16 repelling beads joined by 15 springs into a star with arms of 2, 2, 2, 2, 2 and 5 springs

Classical beads a to p move in three dimensions. Each of the springs ab, bc, cd, cf, ch, cj, cl, de, fg, hi, jk, lm, mn, no, op has the energy r²/2, and each of the 120 pairs of beads adds 1/r², r being their distance. Springs can cross. Enclose the lowest energy E₀.

Bounds are rounded outwards (lower ones down, upper ones up), the best c down, and energies in other dimensions up. Unless stated otherwise, gaps come from the printed bounds.

For any w > 0, 1/r² ≥ m(w) − wr²/2 with m = √(2w), and equality at w = 2/r⁴. Giving each pair a weight w leaves Σ m(w) plus a quadratic form in the positions, with the matrix Ω = L − L(w), where L is the springs' graph Laplacian and L(w) that of the weights. So Ω ⪰ 0 proves E₀ ≥ Σ m(w).

Equal weights. The degrees are 1, 2, 6, 2, 1, 2, 1, 2, 1, 2, 1, 2, 2, 2, 2, 1, and det(λ − L) = λ(λ − 2)(λ² − 3λ + 1)⁴(λ⁶ − 16λ⁵ + 90λ⁴ − 224λ³ + 246λ² − 100λ + 8). Its lowest nonzero root, 0.10434, must cover the eigenvalue 16w of L(w), so w = 0.006521 (rounded down) and E₀ ≥ 13.70.

Paths. There are 15, 24, 33, 22, 11, 10, 5 pairs at graph distances D = 1, 2, 3, 4, 5, 6, 7. Try w = c/D⁴. By Cauchy–Schwarz a pair's r² is at most D times the sum of r² along a shortest path, so it loads each spring there by c/D³, shared equally among such paths. The loads, divided by c, are
cl: 1 + 6/8 + 11/27 + 11/64 + 11/125 + 10/216 + 5/343 = 2.4782
bc cd cf ch cj: 1 + 6/8 + 10/27 + 6/64 + 2/125 + 2/216 + 1/343 = 2.2423
lm: 1 + 2/8 + 7/27 + 12/64 + 11/125 + 10/216 + 5/343 = 1.8456
mn: 1 + 2/8 + 3/27 + 7/64 + 11/125 + 10/216 + 5/343 = 1.6194
no: 1 + 2/8 + 2/27 + 2/64 + 6/125 + 10/216 + 5/343 = 1.4642
ab de fg hi jk: 1 + 1/8 + 5/27 + 5/64 + 1/125 + 1/216 + 1/343 = 1.4039
op: 1 + 1/8 + 1/27 + 1/64 + 1/125 + 5/216 + 5/343 = 1.2234
Loads up to 1 keep Ω ⪰ 0, so c ≈ 0.4035. The unrounded c gives m ≈ 0.8984, 0.2246, 0.0998, 0.0561, 0.0359, 0.0250, 0.0183 and E₀ ≥ 24.13. Testing Ω directly allows c = 0.5523, for 28.23.

Free weights. E is convex in the Gram matrix of the beads, so its minimum in 15 dimensions is easy to find, and its unrounded distances give the best w, here rounded down.
pairs | D | r | w | m | r in 3D
ab de fg hi jk | 1 | 1.299 | 0.702 | 1.1849 | 1.30–1.31
bc cd cf ch cj | 1 | 1.574 | 0.326 | 0.8075 | 1.59–1.60
cl | 1 | 1.653 | 0.267 | 0.7308 | 1.68
lm | 1 | 1.420 | 0.491 | 0.9910 | 1.43
mn | 1 | 1.352 | 0.599 | 1.0945 | 1.35
no | 1 | 1.311 | 0.676 | 1.1628 | 1.31
op | 1 | 1.246 | 0.829 | 1.2876 | 1.25
ac ce cg ci ck | 2 | 2.872 | 0.0293 | 0.2421 | 2.89–2.91
bd bf bh bj df dh dj fh fj hj | 2 | 2.423 | 0.058 | 0.3406 | 2.22–3.17
bl dl fl hl jl | 2 | 2.528 | 0.0489 | 0.3127 | 2.34–3.28
cm | 2 | 3.073 | 0.0224 | 0.2117 | 3.10
ln | 2 | 2.772 | 0.0338 | 0.2600 | 2.78
mo | 2 | 2.663 | 0.0397 | 0.2818 | 2.67
np | 2 | 2.557 | 0.0467 | 0.3056 | 2.56
ad af ah aj be bg bi bk dg di dk ef eh ej fi fk gh gj hk ij | 3 | 3.518 | 0.013 | 0.1612 | 3.24–4.47
al el gl il kl | 3 | 3.639 | 0.0114 | 0.1510 | 3.40–4.58
bm dm fm hm jm | 3 | 3.757 | 0.01 | 0.1414 | 3.53–4.71
cn | 3 | 4.425 | 0.00521 | 0.1021 | 4.46
lo | 3 | 4.083 | 0.00719 | 0.1199 | 4.09
mp | 3 | 3.909 | 0.00856 | 0.1308 | 3.91
ae ag ai ak eg ei ek gi gk ik | 4 | 4.410 | 0.00528 | 0.1028 | 4.01–5.77
am em gm im km | 4 | 4.680 | 0.00416 | 0.0912 | 4.33–6.01
bn dn fn hn jn | 4 | 5.021 | 0.00314 | 0.0792 | 4.77–6.06
co | 4 | 5.736 | 0.00184 | 0.0607 | 5.77
lp | 4 | 5.329 | 0.00247 | 0.0703 | 5.34
an en gn in kn | 5 | 5.821 | 0.00174 | 0.0590 | 5.42–7.37
bo do fo ho jo | 5 | 6.283 | 0.00128 | 0.0506 | 6.03–7.37
cp | 5 | 6.982 | 0.000841 | 0.0410 | 7.02
ao eo go io ko | 6 | 7.000 | 0.000832 | 0.0408 | 6.57–8.68
bp dp fp hp jp | 6 | 7.498 | 0.000632 | 0.0356 | 7.24–8.62
ap ep gp ip kp | 7 | 8.158 | 0.000451 | 0.0300 | 7.70–9.93
Ω has the diagonal 0.177, 0.624, 3.926, 0.624, 0.177, 0.624, 0.177, 0.624, 0.177, 0.624, 0.177, 0.897, 0.769, 0.615, 0.436, 0.107, and exact elimination finds only the positive pivots 0.177, 0.122, 0.731, 0.473, 0.002, 0.452, 0.001, 0.421, 0.001, 0.371, 0.001, 0.191, 0.146, 0.09, 0.009. So E₀ ≥ 30.63. Weights of 14 digits (0.03 s) give 30.66, and with the best of 150 descents in 3D,
30.66 ≤ E₀ ≤ 31.10.

Relative to the upper bound, the gap is 56% with equal weights, 22% with paths, 9.2% with the best c and 1.4% with free weights. The relaxed optimum spans 5 dimensions (numerically), with Σx² = 99.0, 12.7, 12.7, 12.7, 12.7 along its principal axes. The trial has Σx² = 108, 21.7, 21.7. Of the gap, from unrounded values, 0.1% is the quadratic form Ω, and the tangents lose 99.9%, led by the rows of bd (32.0%), ad (23.8%) and bl (13.5%). The best energies found in 1D (76.97) and in 2D (32.62) obey the same bound.